A one-dimensional cluster A₂BC with contact forces

The real line holds two bosons A of mass 1, one particle B of mass 4 and one particle C of mass 2. H = Σpᵢ²/2mᵢ + Σgᵢⱼδ(xᵢ − xⱼ) over six pairs (ħ = 1), where g(AA) = −1, g(AB) = 1, g(AC) = −1 and g(BC) = −1. Is A₂BC stable, and where is the bottom E of its spectrum?

Decimal bounds are rounded outwards (lower ones down, upper ones up). Percentages come from the printed bounds.

A pair of reduced mass μ has the cusp exp(−κ|x|), with κ = −μg: κ(AA) = 1 × 1/2 = 1/2, κ(AB) = −1 × 4/5 = −4/5, κ(AC) = 1 × 2/3 = 2/3 and κ(BC) = 1 × 4/3 = 4/3. So A₂ is bound at −½ × 1/2 × 1 = −1/4, AC is bound at −½ × 2/3 × 1 = −1/3 and BC is bound at −½ × 4/3 × 1 = −2/3.

Hall–Post: the internal kinetic energy is the sum of the pairs' relative ones with weights (mᵢ + mⱼ)/8, and each weight divides that pair's energy. Dropping the AB repulsion leaves E ≥ −(1/4)/(1/4) − 2 × (1/3)/(3/8) − (2/3)/(3/4) = −11/3 ≥ −3.6667.

Barta: E is at least the least Hψ/ψ of any positive ψ. The product ψ of the six cusps cancels every δ, and decays in each gap at the rate a = Σκ of the pairs spanning it. With vᵢ = −∂ᵢ ln ψ/mᵢ, the six orderings up to reflection have
ordering | a | v | Hψ/ψ = −Σ½mv²
AABC | 11/30, −4/15, 8/3 | −11/30, 19/30, −11/15, 4/3 | −121/1800 − 361/1800 − 242/225 − 16/9 = −2809/900
AACB | 11/30, −4/15, −4/15 | −11/30, 19/30, 0, −1/15 | −121/1800 − 361/1800 − 2/225 = −83/300
ABAC | 11/30, 17/10, 8/3 | −11/30, −1/3, −29/30, 4/3 | −121/1800 − 2/9 − 841/1800 − 16/9 = −2281/900
ABCA | 11/30, 17/10, 11/30 | −11/30, −1/3, 2/3, 11/30 | −121/1800 − 2/9 − 4/9 − 121/1800 = −721/900
ACAB | 11/30, 17/10, −4/15 | −11/30, −2/3, 59/30, −1/15 | −121/1800 − 4/9 − 3481/1800 − 2/225 = −2209/900
BAAC | −4/15, 17/10, 8/3 | 1/15, −59/30, −29/30, 4/3 | −2/225 − 3481/1800 − 841/1800 − 16/9 = −3769/900
The least value, in BAAC, proves E ≥ −3769/900 ≥ −4.1878. The rate between A₂ and BC is −4/15, so ψ is not normalizable and is no trial state.

The v need not be a gradient. Squaring ∂ᵢ + mᵢvᵢ proves E ≥ −max Σ½mv² whenever the separation speeds of two neighbours, before and after their exchange, add up to at least −2g: 2 for AA, −2 for AB, 2 for AC and 2 for BC. The optimum rounds to this, with v reversed and negated in mirror images.
ordering | v | Σ½mv²
AABC | −0.5, 0.5, −0.48, 0.95 | 1.6133
AACB | −1.43, −0.43, −0.07, 0.5 | 1.6198
ABAC | −0.18, −0.16, −0.88, 0.85 | 1.1771
ABCA | −0.31, −0.47, 0.59, 1 | 1.33795
ACAB | −1.05, −0.2, 1.44, 0 | 1.62805
BAAC | 0, −1.33, −0.33, 0.82 | 1.6113
In ACAB, for instance, AC has 0.85 + 1.15 = 2 with CAAB, CA has 1.64 + 0.36 = 2 with AACB and AB has −1.44 − 0.16 = −1.6 with ACBA. Hence E ≥ −1.62805.

For an upper bound, let the rate in a gap depend freely on the two groups that it separates: a = 1.1 for A–ABC, 0.01 for B–A₂C, 1.4 for C–A₂B, 1.4 for A₂–BC and 1.2 for AB–AC.
ordering | probability | v | Σ½mv² | contacts Σga
AABC | 0.0023 | −1.1, −0.3, 0, 0.7 | 1.140 | −1.1 + 1.4 − 1.4 = −1.1
AACB | 0.3216 | −1.1, −0.3, 0.695, 0.0025 | 1.133 | −1.1 − 1.4 − 0.01 = −2.51
ABAC | 0.0027 | −1.1, −0.025, −0.2, 0.7 | 1.116 | 1.1 + 1.2 − 1.4 = 0.9
ABCA | 0.0034 | −1.1, −0.025, 0.05, 1.1 | 1.214 | 1.1 − 1.2 − 1.1 = −1.2
ACAB | 0.3752 | −1.1, −0.05, 1.19, 0.0025 | 1.316 | −1.1 − 1.2 + 0.01 = −2.29
BAAC | 0.2948 | −0.0025, −1.19, −0.2, 0.7 | 1.218 | 0.01 − 1.2 − 1.4 = −2.59
The unrounded entries give E ≤ −1.2073, and sums of 3, 8 and 24 such functions, with identical particles told apart and then symmetrized, give −1.2174, −1.2202 and −1.2214 (1.2 s).

Against E ≤ −1.2214, relative gaps are 200% for Hall–Post, 243% for Barta and 33% for the unrounded v, whose bound is −1.6191 (20 ms). Dropping the AB repulsion lowers that to −2.005.

The same bound on the fragments gives thresholds of at least −1.2223 for B + A₂C, −11/12 for A₂ + BC, at least −0.8743 for A + ABC, −1/3 for AB + AC and at least −0.2500 for C + A₂B. The upper bound is not below the value for B + A₂C, so stability is left open.